Second-order bounds on the occupation of 10a₁ in ScO₂⁻

ScO₂⁻ lies in the yz plane, with z pointing from Sc along the bisector of its two equal bonds. It has Sc–O = 1.79 Å and ∠OScO = 127°. Ĥ is the Coulomb Hamiltonian of 16 electrons (22 more are frozen) in 11 orbitals: 7a₁² 4b₂² 8a₁² 5b₂² 1a₂² 9a₁² 3b₁² 6b₂² of Hartree–Fock (RHF) in def2-TZVP, and the lowest 3 of the 6 virtual combinations closest to the MINAO space. Its rounded integrals define a finite-basis problem, not the continuum one. Energies are in Eh, with totals counted from E(RHF) = −909.550 Eh. The Fock levels are 7a₁ −0.884 (85% on O), 4b₂ −0.853 (89% on O), 8a₁ −0.207 (87% on O), 5b₂ −0.182 (81% on O), 1a₂ −0.166 (80% on O), 9a₁ −0.149 (93% on O), 3b₁ −0.147 (95% on O), 6b₂ −0.134 (98% on O), 10a₁ 0.233 (97% on Sc), 4b₁ 0.402 (95% on Sc) and 11a₁ 0.405 (95% on Sc). Percentages are uncertified weights of orbitals on sets of like atoms and, below, of vectors in excitations i → a of the RHF determinant (only the largest are listed).

ψ is the lowest of 2361 ¹A₁ states (in C₂v), and A is the occupation of 10a₁, the number of electrons in that orbital. Operators are projected on these states. Enclose ⟨A⟩ in ψ with a width quadratic in the error of the trial states φ: configuration interaction truncated by excitation rank. A sharp floor under the second level may be used. Bounds are rounded outwards. Widths are taken from the printed bounds; other table entries, intermediate steps and diagnostics use unrounded values.

As exceptions, shares of the width and ratios quoted in the text come from the printed numbers. The bound s on the sine of φ's angle to ψ is rounded up.

The one-electron matrix of A has the rounded eigenvalues 0 (×10), 1. Filling the unrounded ones from either end with 8 pairs gives A₋ = 0 ≤ A ≤ A₊ = 2. The second ¹A₁ level (96% 9a₁ → 10a₁), rounded down, is β = 0.148. A verified Cholesky factorization of Ĥ − β plus a rank-one term proves that only ψ lies below it (this step needs the whole matrix, and is not timed below). Let E and a be the means in φ, r = (Ĥ − E)φ, σ = ‖r‖ and f = (A − a)φ. By Temple and Eckart, the sine of φ's angle to ψ is at most s = σ/√(σ² + (β − E)²).

For x ⊥ φ, subtracting [Ĥ, |x⟩⟨φ| − |φ⟩⟨x|] from A leaves ⟨A⟩ unchanged since ψ is an eigenstate (the hypervirial theorem). In φ, the mean becomes a′ = a − 2⟨r, x⟩ and the spread ρ = ‖f − Kx‖, where K is Ĥ − E projected off φ. Splitting ψ along and across φ then puts ⟨A⟩ between a′ ∓ 2sρ + s²(A∓ − a′ ∓ 2σ‖x‖), and solving Kx ≈ f removes the term linear in s.

CISDT has E = −0.0035 and σ = 0.002534, so s = 0.002534/√(0.002534² + 0.1515²) ≈ 0.0168. It has a = 0.001454, ‖f‖ = 0.04721 and ⟨r, f⟩ = 0. On f, K has mean 0.77355 and root mean square 0.90278, so the best multiple is x = (0.77355/0.90278²) f = 0.949 f, with ρ = 0.04721×√(1 − (0.77355/0.90278)²) ≈ 0.0243. With x minimizing ρ among m vectors f, Kf, …:
m | ms | ρ | ‖x‖ | a′ | 2sρ | lower | upper
0 | – | 0.0472 | 0 | 0.001454 | 0.00158 | A₋ | 0.0036
1 | 12 | 0.0243 | 0.0448 | 0.001454 | 0.000814 | 0.0006 | 0.0029
2 | 18 | 0.0142 | 0.0668 | 0.001460 | 0.000476 | 0.0009 | 0.0025
4 | 40 | 0.00899 | 0.0823 | 0.001460 | 0.000301 | 0.0011 | 0.0024
8 | 59 | 0.00207 | 0.102 | 0.001461 | 6.94×10⁻⁵ | 0.00139 | 0.00209
16 | 88 | 0.000313 | 0.106 | 0.001461 | 1.05×10⁻⁵ | 0.00145 | 0.00204
32 | 140 | 2.09×10⁻⁶ | 0.106 | 0.001461 | 6.98×10⁻⁸ | 0.00146 | 0.00203

At m = 16 the bounds are 0.001461 − 1.05×10⁻⁵ − 0.000280×(0.001 + 0.00053) and 0.001461 + 1.05×10⁻⁵ + 0.000280×(1.999 + 0.00053). The two terms in ρ are then 3.6% of the width. The last x is 51% 3b₁² → 10a₁², 15% 9a₁ → 10a₁ and 6.4% 9a₁² → 10a₁², and its largest contributions to a′ − a are 1.3×10⁻⁶ (1a₂² 9a₁ 3b₁ → 10a₁² 4b₁ 11a₁), 1.2×10⁻⁶ (1a₂² 3b₁² → 10a₁² 4b₁²) and 4.4×10⁻⁷ (5b₂ 1a₂ 3b₁² → 10a₁² 4b₁ 11a₁).

Diagonalization gives 0.001463, from which these errors are counted. Each row uses the first m within 15% of its best width (before clipping to A's range), and the last column divides its width by 0.00146, the distance from RHF's 0 to the uncertified true 0.00146 (A₋ or A₊ marks a bound no better than that):
φ | dimension | σ | s | error of a | of the last a′ | width at m = 0 | m used | lower | upper | relative width
RHF | 1 | 0.0598 | 0.375 | −0.0015 | −0.0015 | 0.29 | 0 | A₋ | 0.29 | 200
CISD | 94 | 0.0182 | 0.120 | −0.00012 | −3.3×10⁻⁵ | 0.041 | 8 | A₋ | 0.031 | 21
CISDT | 445 | 0.00253 | 0.0168 | −8.6×10⁻⁶ | −1.8×10⁻⁶ | 0.0036 | 16 | 0.00145 | 0.00204 | 0.40
CISDTQ | 1279 | 0.000436 | 0.00288 | −2.5×10⁻⁷ | −3.4×10⁻⁸ | 0.00058 | 32 | 0.001462 | 0.001480 | 0.012

For RHF the commutator gains less than 15%. From CISD to CISDTQ, s falls 42-fold, the plain width 71-fold and the corrected one 1700-fold. The largest changes of occupation from RHF are 9a₁ −0.003, 3b₁ −0.003, 4b₁ +0.003 and 11a₁ +0.004 (uncertified).

Changing Sc–O from 1.79 Å, with new orbitals, CISDTQ gives:
Sc–O | RHF | range | s | m | ρ | a′ | lower | upper
1.60 Å | 0 | [0, 2] | 0.0049 | 32 | 1.2×10⁻⁶ | 0.002118 | 0.002118 | 0.002165
2.00 Å | 0 | [0, 2] | 0.0036 | 32 | 8.8×10⁻⁶ | 0.002332 | 0.002331 | 0.002357
2.10 Å | 0 | [0, 2] | 0.0049 | 32 | 1.9×10⁻⁵ | 0.003475 | 0.003474 | 0.003522

So ⟨A⟩ is lower at 1.79 Å than at any other value shown.